Effective mass along ∇x from the ground state's density, in a body-centred tetragonal lattice with space group I4₁md

In the infinite continuum, H = −∇² + (∇²√ρ)/√ρ has ground state √ρ, where

ρ = 1 − 0.3 C₁ + 0.3 C₂
C₁ = cos x sin z + cos y cos z
C₂ = cos x cos y cos 2z

The coordinates are the phases of the reciprocal basis vectors, in which ∇² = ∂x² + ∂y² + 0.75∂z². For small k along ∇x the lowest band is φ|k|². Bound φ = m/m*, which is also a mean-field condensate's superfluid fraction at this density.

Bounds are rounded outwards (lower ones down, upper ones up). Percentages come from the printed numbers.

For periodic u, the state √ρ exp(iκ(x + u)) has energy κ²J, where J = ⟨ρ|∇(x + u)|²⟩ is a mean over the cell. The best u is exact to order κ², so φ = min J. Subdividing the cell proves 0.37 ≤ ρ ≤ 1.63, so φ ≥ 0.37. By Cauchy–Schwarz, any conserved current also gives a lower bound. A uniform one gives φ ≥ 1/⟨1/ρ⟩ ≥ 0.93, and straight streamlines (Leggett) the mean of each line's harmonic mean, φ ≥ 0.96. At fixed x, ρ averages to 1, so no u(x) improves on φ ≤ 1.

Any u has a residual r = ∇·ρ∇(x + u), and correcting it would lower J by exactly ⟨r (−∇·ρ∇)⁻¹ r⟩. Replacing ρ there by its extremes puts the minimum between J − R/0.37 and J − R/1.63, where R = ⟨r (−∇²)⁻¹ r⟩. These 14 waves are needed, with −∇²f = tf:

wave | t | mean square
f₁ = sin x sin z | 1.75 | 1/4
f₂ = sin x cos y cos 2z | 5 | 1/8
f₃ = sin x cos z | 1.75 | 1/4
f₄ = sin 2x | 4 | 1/2
f₅ = sin x cos y sin 2z | 5 | 1/8
f₆ = sin 2x cos y sin z | 5.75 | 1/8
f₇ = sin x cos 2y cos z | 5.75 | 1/8
f₈ = sin 2x cos 2z | 7 | 1/4
f₉ = sin x cos 3z | 7.75 | 1/4
f₁₀ = sin 2x cos 2y | 8 | 1/4
f₁₁ = sin 2x cos y sin 3z | 11.75 | 1/8
f₁₂ = sin x cos 2y cos 3z | 11.75 | 1/8
f₁₃ = sin 2x cos 4z | 16 | 1/4
f₁₄ = sin 2x cos 2y cos 4z | 20 | 1/8

∇x·∇C₁ = −f₁ and ∇x·∇C₂ = −f₂. So u = 0 has r = 0.3 f₁ − 0.3 f₂ and R = 0.3²×(1/4)/1.75 + 0.3²×(1/8)/5 ≈ 0.01511, giving 0.959 ≤ φ ≤ 0.991, which gains nothing from below. Next vary u in f₁ and f₂.

−∇·(C₁∇f₁) = (1/2) f₄ + (5/4) f₅ − (7/8) f₈
−∇·(C₂∇f₁) = −(5/16) f₆ + (17/16) f₁₁
−∇·(C₁∇f₂) = (5/8) f₃ − (9/8) f₆ + (9/8) f₇ + (11/8) f₉ + (15/8) f₁₁ + (15/8) f₁₂
−∇·(C₂∇f₂) = (1/4) f₄ + (1/2) f₁₀ + f₁₃ + (5/4) f₁₄

With coefficients c₁ and c₂, J = 1 − 0.15 c₁ + 0.075 c₂ + 0.4375 c₁² + 0.625 c₂². Near its minimum, u = 0.17 f₁ − 0.06 f₂ has J ≈ 0.984894 and
r = 0.0025 f₁ − 0.01125 f₃ + 0.03 f₄ + 0.06375 f₅ + 0.0361875 f₆ − 0.02025 f₇ − 0.044625 f₈ − 0.02475 f₉ + 0.009 f₁₀ − 0.0879375 f₁₁ − 0.03375 f₁₂ + 0.018 f₁₃ + 0.0225 f₁₄.
Then R ≈ 0.000466 (its largest parts being 24% from f₄, 22% from f₅ and 18% from f₁₁), so 0.98363 ≤ φ ≤ 0.98461. The best u has the symmetry of ∇x·∇ρ, and all such waves up to a cutoff give:

symmetrized waves in u | J ≤ | φ ≥ | φ ≤ | width/(1 − φ) | time
6 with t ≤ 5 | 0.98466 | 0.98397 | 0.98450 | 3.4% | 1 ms
14 with t ≤ 7.75 | 0.98452 | 0.98418 | 0.98444 | 1.7% | 6 ms
33 with t ≤ 13.75 | 0.984395 | 0.984344 | 0.984383 | 0.25% | 2 ms
75 with t ≤ 23.75 | 0.9843738 | 0.9843697 | 0.9843729 | 0.020% | 7 ms
167 with t ≤ 43 | 0.98437201 | 0.98437178 | 0.98437196 | 0.0012% | 9 ms

So 1.01587615 ≤ m*/m ≤ 1.01587634. Second order in ρ − 1 gives 1 − 0.01511, which is provably too high, by about 3.3% of 1 − φ. Along ∇z, φ lies in [0.9725, 0.9726], so that direction is heavier.

Changing the modulation gives:

ρ | second order | certified φ
1 − 0.15 C₁ + 0.15 C₂ | 0.9962 | [0.9961, 0.9962]
1 + 0.3 C₂ | 0.9978 | [0.9977, 0.9978]
1 − 0.3 C₁ | 0.9871 | [0.9868, 0.9869]